The transverse-field Ising model on a square prism with all its sides capped, at Γ = 1

With Pauli matrices on 12 sites, H = C − Γ Σ Xᵢ and C = Σ J ZᵢZⱼ over 28 bonds:
J = 1 on 1–2, 1–4, 1–5, 1–9, 1–12, 2–3, 2–6, 2–9, 2–10, 3–4, 3–7, 3–10, 3–11, 4–8, 4–11, 4–12, 5–6, 5–8, 5–9, 5–12, 6–7, 6–9, 6–10, 7–8, 7–10, 7–11, 8–11, 8–12
Bound the lowest energy E₀.

Bounds are rounded outwards (lower ones down, upper ones up), and the values g(b) are rounded down before they are summed. Errors come from the printed bounds.

C is least, −12, in 32 configurations, such as {2,4,5,7} down, which frustrates 1–9, 1–12, 3–10, 3–11, 6–9, 6–10, 8–11, 8–12. So −12 − 12×1 = −24 ≤ E₀ ≤ −12. Give each site half of its bonds' energy, of size at most ½Σ|J|. Xᵢ anticommutes with that, so E₀ ≥ −4×√(1² + 2²) − 8×√(1² + 2.5²) ≥ −30.485. That ignores frustration. Sharing out only 0.2C, and bounding the rest by C's minimum, E₀ ≥ −0.8×12 − 4×√(1² + 0.4²) − 8×√(1² + 0.5²) ≥ −22.853.

No off-diagonal element is positive, so E₀ ≥ min Hψ/ψ over configurations, for any ψ > 0 (Barta). Take ψ = r^(C/2) with r = 0.745. If flipping site i raises C by 2bᵢ, then Hψ/ψ = Σ g(bᵢ) with g(b) = −b/2 − 0.745ᵇ, which is at least −2.73 at b = 5, −2.309 at 4, −1.914 at 3, −1.556 at 2, −1.245 at 1, −1 at 0, −0.843 at −1, −0.802 at −2, −0.919 at −3, −1.247 at −4, −1.858 at −5. The worst configuration at each value of C:
C | configurations | down spins of the worst | Hψ/ψ
−12 | 32 | {2,4,5,7} | 4g(5) + 4g(1) + 4g(0) ≥ −19.9
−10 | 64 | {1,2,4,5,7} | g(5) + 3g(3) + 2g(2) + 3g(1) + 2g(0) + g(−1) ≥ −18.162
−8 | 128 | {1,2,4,5,6,7} | g(4) + 2g(3) + 2g(2) + 4g(1) + g(0) + 2g(−1) ≥ −16.915
−6 | 400 | {2,4,7,9} | 2g(5) + g(3) + g(2) + 3g(1) + 2g(0) + g(−1) + g(−2) + g(−3) ≥ −17.229
−4 | 690 | {4,5,9,10} | g(5) + g(4) + g(3) + g(2) + 2g(1) + g(0) + 3g(−1) + g(−2) + g(−3) ≥ −16.249
−2 | 672 | {2,4,5} | 3g(5) + g(1) + 2g(0) + 3g(−1) + 2g(−2) + g(−5) ≥ −17.426
0 | 512 | {1,2,4,5} | 3g(3) + 2g(2) + 4g(−1) + 2g(−2) + g(−5) ≥ −15.688
2 | 496 | {4,9,10} | g(5) + 2g(4) + 4g(−1) + 2g(−2) + 3g(−3) ≥ −15.081
4 | 456 | {4,5,9} | g(5) + g(3) + g(2) + g(1) + g(0) + 2g(−1) + g(−2) + 2g(−3) + g(−4) + g(−5) ≥ −15.876
6 | 256 | {1,9,10} | g(4) + g(3) + g(2) + g(1) + 2g(−1) + g(−2) + 3g(−3) + g(−4) + g(−5) ≥ −15.374
8 | 128 | {2,5} | 2g(5) + g(0) + 2g(−1) + 2g(−2) + 2g(−3) + g(−4) + 2g(−5) ≥ −16.551
10 | 112 | {2,9,10} | 2g(2) + 2g(1) + 2g(−1) + 2g(−3) + 2g(−4) + 2g(−5) ≥ −15.336
12 | 92 | {9,10} | 2g(4) + 2g(−1) + 4g(−3) + 2g(−4) + 2g(−5) ≥ −16.19
14 | 32 | {1,9} | g(3) + g(2) + 2g(−1) + g(−2) + 2g(−3) + 2g(−4) + 3g(−5) ≥ −15.864
18 | 16 | {1} | g(5) + 2g(−2) + 3g(−3) + 2g(−4) + 4g(−5) ≥ −17.017
20 | 8 | {9} | g(4) + 4g(−3) + 3g(−4) + 4g(−5) ≥ −17.158
28 | 2 | {} | 4g(−4) + 8g(−5) ≥ −19.852
So Barta's bound is E₀ ≥ −19.9.

The eigenvector certifies −17.66980 ≤ E₀ ≤ −17.66979. It has mean X ≈ 0.61, and weight ≈ 0.65 on the 32 minima of C. Optimized Barta and Rayleigh bounds, with sizes counted after symmetry, and errors from that upper end relative to the 5.66979 that it gains below −12:
  log ψ ∝ C (1 parameter): −19.897 (39%) and −17.003 (12%)
  a weight per bond (3 parameters): −19.210 (27%) and −17.406 (4.7%)
  + ZᵢZⱼ at distance 2 (7 parameters): −18.117 (7.9%) and −17.594 (1.3%)
  + all ZᵢZⱼ (9 parameters): −18.011 (6.0%) and −17.613 (1.0%)
  + any function of each bᵢ (14 parameters): −17.797 (2.2%) and −17.644 (0.45%)
Minimizing ⟨H⟩ subject only to ⟨O†O⟩ ≥ 0 needs no enumeration. It gives −18.471 (14%; 29 moments) with O spanned by 1 and single Paulis, −18.431 (13%; 72 moments) with bond ZZ too and −17.722 (0.92%; 520 moments, 0.9 s) with all bond strings.

The two simple lower bounds at other fields, each retuned, with wC shared out among the sites and the rest bounded by C's minimum:
Γ | w | anticommutation ≥ | r | Barta ≥ | E₀ ≤
0.25 | 0.05 | −14.72 | 0.574 | −13.64 | −13.11
3 | 0.6 | −44.56 | 0.8717 | −40.51 | −37.94
10 | 1 | −123.26 | 0.9538 | −121.73 | −120.64